Hydrogen at the focus of a hard spheroid

Let r₁ and r₂ be the distances from z = −0.5 and z = 0.5 on the axis. An electron is kept to r₁ + r₂ < 5, with ψ = 0 on the boundary and H = −½∇² − 1/r₂, in atomic units. Enclose E, the lowest level with L_z = 2, in the 3D continuum.

Bounds are rounded outwards (lower ones down, upper ones up), as are the least and greatest ratios before they are added. Gaps come from the printed numbers.

Removing the wall gives E ≥ −1/18. The ball of radius 2 about the nucleus fits inside, so a local-energy bound in it gives E ≤ 3.328. The ball of radius 3 contains the cavity, so a local-energy bound in it gives E ≥ 1.29280.

With ξ, η = (r₁ ± r₂) and ψ = (x + iy)² f(ξ)g(η), 2r₁r₂(H − ε)ψ/ψ = α(ξ) + β(η), where
  αf = (1 − ξ²)f″ − 6ξf′ − (½εξ² + ξ)f,
  βg = (η² − 1)g″ + 6ηg′ + (½εη² − η)g.
For positive f and g that vanish at the wall, min α + min β ≥ 0 proves E ≥ ε, and max α + max β ≤ 0 proves E ≤ ε, since (H − ε)ψ/ψ then has one sign (Barta). Put ξ = 1 + 4t in f and η = 1 − 2t in g, with derivatives in t from now on. When a quotient's numerator and denominator are expanded in t^j(1 − t)^(n − j), it is a weighted mean of the ratios of their coefficients.

At ε = 2.05:
  αf = −(½t + t²)f″ − (1.5 + 6t)f′ − (2.025 + 12.2t + 16.4t²)f, and a finite α needs f″(1) = −5f′(1),
  f = (1 − t)(60 − 25t − 40t² + 13t³ + 14t⁴ − 6t⁵) = 60 − 85t − 15t² + 53t³ + t⁴ − 20t⁵ + 6t⁶,
  α = (6 + 16.125t − 88t² + 97.675t³ + 9.05t⁴ + 24.15t⁵ − 156.4t⁶ + 98.4t⁷)/(60 − 25t − 40t² + 13t³ + 14t⁴ − 6t⁵),
  with ratios 6/60 ≈ 0.100, 58.125/395 ≈ 0.147, 134.75/1070 ≈ 0.126, 109.55/1538 ≈ 0.071, 52.25/1266 ≈ 0.041, 125.225/599 ≈ 0.209, 8.5/152 ≈ 0.056, 7/16 ≈ 0.438.
  βg = −(t − t²)g″ − (3 − 6t)g′ + (0.025 − 2.1t + 4.1t²)g,
  g = 4 − t²,
  β = (0.1 − 0.4t + 2.375t² + 2.1t³ − 4.1t⁴)/(4 − t²),
  with ratios 0.1/4 ≈ 0.025, 0/16 ≈ 0.000, 1.775/23 ≈ 0.077, 6.05/14 ≈ 0.432, 0.075/3 ≈ 0.025.
Since 0.04 + 0.00 > 0, E ≥ 2.05.

At ε = 2.15:
  αf = −(½t + t²)f″ − (1.5 + 6t)f′ − (2.075 + 12.6t + 17.2t²)f,
  f = (1 − t)(28 − 7t − 25t² + 8t³ + 7t⁴ − 3t⁵) = 28 − 35t − 18t² + 33t³ − t⁴ − 10t⁵ + 3t⁶,
  α = (−5.6 − 3.775t − 2.525t² − 22.2t³ + 84.675t⁴ − 21.575t⁵ − 82.6t⁶ + 51.6t⁷)/(28 − 7t − 25t² + 8t³ + 7t⁴ − 3t⁵),
  with ratios −5.6/28 ≈ −0.200, −42.975/189 ≈ −0.227, −142.775/521 ≈ −0.274, −287.45/758 ≈ −0.379, −300.875/629 ≈ −0.478, −100.225/299 ≈ −0.335, −35/76 ≈ −0.461, −2/8 ≈ −0.250.
  βg = −(t − t²)g″ − (3 − 6t)g′ + (0.075 − 2.3t + 4.3t²)g,
  g = 14 − 5t² + t³,
  β = (1.05 + 7.8t − 25.175t² + 35.575t³ − 23.8t⁴ + 4.3t⁵)/(14 − 5t² + t³),
  with ratios 1.05/14 ≈ 0.075, 13.05/70 ≈ 0.186, 16.525/135 ≈ 0.122, 17.35/126 ≈ 0.138, 8.275/57 ≈ 0.145, −0.25/10 ≈ −0.025.
Since −0.20 + 0.19 < 0, E ≤ 2.15.

Polynomials fitted to flatten α and β do better, and are checked exactly. Numerical solutions guide the fits and each ε. The ranges are taken at ε ≈ E, and gaps are relative to the rise 2.16 above the free level. Degree 3 gave no enclosure.
degree | range of α | range of β | lower | upper | relative gap | seconds
2 | 13 | 0.13 | 1.9 | 5.1 | 1.5 | 0.1
4 | 0.60 | 0.0016 | 2.03 | 2.19 | 0.074 | 0.1
6 | 0.014 | 8.6e-6 | 2.1003 | 2.1037 | 0.0016 | 0.1
8 | 2.2e-4 | 2.8e-8 | 2.101911 | 2.101960 | 2.3e-5 | 0.2
11 | 1.4e-7 | 1.1e-12 | 2.101935512 | 2.101935545 | 1.5e-8 | 0.1
α and β approach the separation constants −0.1257 and 0.1257 (uncertified).

Varying the wall's ξ:
wall's ξ | lower | upper
3.8 | 4.053114 | 4.053115
5 | 2.101935 | 2.101936
6.6 | 1.057070 | 1.057071
8.2 | 0.596127 | 0.596128